Three strictly correlated electrons in a row of two model atoms

On a continuous line, the density ρ is a sum of normalized peaks, with weights 2.1 for exp(−2|x|) and 0.9 for exp(−1.5|x − 5|). Pairs at distance d repel with w = 1/(d + 1). V is the least mean repulsion of any plan, a joint distribution of the three positions with density ρ.

Bounds on the repulsion are rounded outwards (lower ones down, upper ones up), but the terms of a sum to the nearest. Gaps come from the printed numbers.

Let N(x) be the mean number to the left of x. For falling, convex w, Seidl's plan is optimal (Colombo, De Pascale and Di Marino): draw t uniformly from (0, 1), and put the electrons where N(x) = t, t + 1 and t + 2. It keeps the count in every interval as steady as whole numbers allow. Here the electrons' territories meet at x = −0.02 and 1.17.

To bound its energy, cut t into K equal slices. Since w is convex, a pair's mean repulsion in a slice is at least w at its mean distance (Jensen), and at most the chord of w there, drawn across all distances that the positions' ranges allow (w at the least, if they are unbounded). For K = 5, with the chords from unrounded positions:
t | ranges of the positions | mean positions | repulsion ≥ | ≤
0 to 0.2 | −∞ to −0.83, −0.02 to 0.08, 1.17 to 4.00 | −1.329, 0.025, 2.507 | 0.4248 + 0.2068 + 0.2872 ≥ 0.918 | 1.234
0.2 to 0.4 | −0.83 to −0.48, 0.08 to 0.20, 4.00 to 4.73 | −0.636, 0.137, 4.430 | 0.5640 + 0.1649 + 0.1889 ≥ 0.917 | 0.931
0.4 to 0.6 | −0.48 to −0.28, 0.20 to 0.37, 4.73 to 5.08 | −0.374, 0.282, 4.915 | 0.6039 + 0.1590 + 0.1775 ≥ 0.940 | 0.949
0.6 to 0.8 | −0.28 to −0.14, 0.37 to 0.63, 5.08 to 5.54 | −0.205, 0.487, 5.283 | 0.5910 + 0.1541 + 0.1725 ≥ 0.917 | 0.927
0.8 to 1 | −0.14 to −0.02, 0.63 to 1.17, 5.54 to ∞ | −0.078, 0.849, 6.207 | 0.5189 + 0.1373 + 0.1573 ≥ 0.813 | 0.872

Averaging over the slices, with the last upper bound standing for V in gap/V:
K | V ≥ | V ≤ | gap/V | time
1 | 0.881 | 2.456 | 173% | <0.01 s
2 | 0.887 | 1.213 | 36% | <0.01 s
5 | 0.9010 | 0.9826 | 9.0% | 0.02 s
20 | 0.9100 | 0.9191 | 1.0% | 0.05 s
100 | 0.91087 | 0.91184 | 0.11% | 0.2 s
500 | 0.910954 | 0.911080 | 0.014% | 1 s

The dual certificate is the Kantorovich potential u, whose slope at x is the leftward force from the other electrons when one is at x. With u(−∞) = 0, uncertified and from unrounded positions:
x | ρ | N(x) | the others | u′ | u
−2 | 0.038 | 0.019 | 0.0, 1.3 | 0.167 | 0.575
−1 | 0.28 | 0.142 | 0.0, 3.4 | 0.273 | 0.795
0 | 2.1 | 1.050 | −1.5, 1.5 | 0.002 | 1.130
1 | 0.29 | 1.959 | 0.0, 6.6 | −0.216 | 0.851
2 | 0.046 | 2.086 | −1.3, 0.0 | −0.168 | 0.641
3 | 0.039 | 2.120 | −1.1, 0.0 | −0.102 | 0.510
4 | 0.15 | 2.200 | −0.8, 0.1 | −0.071 | 0.425
5 | 0.68 | 2.550 | −0.3, 0.3 | −0.056 | 0.363
6 | 0.15 | 2.900 | −0.1, 0.8 | −0.046 | 0.312
7 | 0.034 | 2.978 | 0.0, 1.1 | −0.036 | 0.271

Moving the peaks, with their shapes fixed (K = 200):
centres | V ≥ | V ≤
0, 2.5 | 1.13639 | 1.13688
0, 3.75 | 0.99506 | 0.99549
0, 7.5 | 0.81879 | 0.81919
0, 10 | 0.76955 | 0.76999